Certified correlations of a spin-½ Heisenberg strip with four sites, one triangle and one hexagon per cell

Each cell n ∈ ℤ has spins aₙ, bₙ, cₙ and dₙ of length ½ (ħ = 1), and

H = Σₙ [0.5 (aₙ·bₙ + aₙ·cₙ) + bₙ·dₙ + cₙ·aₙ₊₁ + cₙ·bₙ₊₁ + dₙ·cₙ₊₁].

Bound the mean of O = dₙ·cₙ₊₁, averaged over n, in every ground state, and then other correlations.

Bounds, including those on probabilities, are rounded outwards (lower ones down, upper ones up). Widths and probabilities come from the printed bounds.

The spectrum of O runs from −0.75 to 0.25. A matrix-product state of bond dimension χ = 48 has energy at most U = −1.6806 per cell. A ground state of H is a trial state for H + tΣₙO, so if that operator's energy is at least L(t), then t⟨O⟩ ≥ L(t) − U.

For t = 1, that operator is the sum of the translates of

K = 0.5 a₃·b₃ + 0.5 a₂·c₂ + b₂·d₂ + c₂·a₃ + c₂·b₃ + 1.05 d₁·c₂ + 0.95 d₂·c₃.

The lowest sectors of K begin at −2.193 for total spin 0, −2.2144 for 1 and −2.2144 for 2. So ⟨O⟩ ≥ (−2.215 + 1.6806)/1 ≥ −0.535.

For t = −1, take

K = −0.2 a₁·b₁ + 0.7 a₂·b₂ + 0.5 a₁·c₁ + b₁·d₁ + c₁·a₂ + c₁·b₂.

The cluster also holds c₂, which this operator leaves free but the sectors count. The sectors of K begin at −1.6633 for total spin ½, −1.6633 for 3/2, −0.705 for 5/2 and 1 for 7/2. So ⟨O⟩ ≤ (−1.664 + 1.6806)/(−1) ≤ −0.016.

Averaged over translations, any state's density matrix on the consecutive sites b₁, c₁, d₁, a₂, b₂, c₂, d₂, a₃, b₃, c₃, d₃ (written b₁…d₃) has equal marginals on its first and last seven spins. Minimizing the energy over all such matrices, at round values of t picked with hindsight from the optimization below, gives:

t | L(t) | ⟨O⟩
−1 | −1.575 | ≤ −0.105
−0.5 | −1.600 | ≤ −0.161
−0.2 | −1.6552 | ≤ −0.127
0.2 | −1.7718 | ≥ −0.456
0.5 | −1.886 | ≥ −0.411
1 | −2.121 | ≥ −0.441

With t optimized for each side, and shown rounded, the interval closes as follows. Each row rests on separate certificates, which are not printed. Widths are fractions of the operator's spectral range.

best cluster tried of each length, by L(0) | L(0) | best t (lower, upper) | ⟨O⟩ | width | time
b₁…c₂ | −2.045 | 7.5, −1.98 | −0.747 to 0.156 | 90% | 0.07 s
a₁…c₂ | −1.898 | 7.2, −0.894 | −0.747 to −0.021 | 73% | 0.08 s
d₁…c₃ | −1.791 | 0.95, −0.87 | −0.496 to −0.021 | 48% | 0.1 s
b₁…b₃ | −1.737 | 0.74, −0.628 | −0.457 to −0.133 | 32% | 0.2 s
b₁…c₃ | −1.722 | 0.62, −0.497 | −0.448 to −0.155 | 29% | 0.6 s
b₁…d₃ | −1.708 | 0.488, −0.413 | −0.410 to −0.164 | 25% | 2 s

Without any U, b₁…d₃ allows −0.75 to 0.25; with U = −0.866 (χ = 1), −0.75 to 0.25; with U = −1.192 (χ = 2), −0.745 to 0.222; with U = −1.579 (χ = 4), −0.542 to −0.009; with U = −1.663 (χ = 8), −0.442 to −0.126.

The same method bounds other means. The last two columns, from the density matrix that gives L(0) and from the trial state, are uncertified.

operator | spectral range | proved on b₁…d₃ | width | at L(0) | trial state
aₙ·bₙ | 1 | −0.058 to 0.218 | 28% | 0.125 | 0.105
aₙ·cₙ | 1 | −0.317 to −0.003 | 31% | −0.123 | −0.101
bₙ·dₙ | 1 | −0.702 to −0.530 | 17% | −0.628 | −0.650
cₙ·aₙ₊₁ | 1 | −0.680 to −0.311 | 37% | −0.556 | −0.622
cₙ·bₙ₊₁ | 1 | −0.388 to −0.061 | 33% | −0.232 | −0.153
dₙ·cₙ₊₁ | 1 | −0.410 to −0.164 | 25% | −0.293 | −0.258
bₙ·cₙ | 1 | −0.077 to 0.091 | 17% | 0.012 | 0.014
cₙ·dₙ | 1 | −0.112 to 0.067 | 18% | −0.017 | −0.016
dₙ·aₙ₊₁ | 1 | −0.081 to 0.155 | 24% | 0.035 | 0.021

These averages over n have consequences. The spins bₙ and dₙ are entangled for at least some n, as −0.53 < −0.25, the limit for separable states, and form a singlet with mean probability 78.0 to 95.2%. The spins cₙ and aₙ₊₁ are entangled for at least some n, as −0.311 < −0.25, and form a singlet with mean probability 56.1 to 93.0%. The signs of ⟨aₙ·bₙ⟩, ⟨bₙ·cₙ⟩, ⟨cₙ·dₙ⟩ and ⟨dₙ·aₙ₊₁⟩ stay open.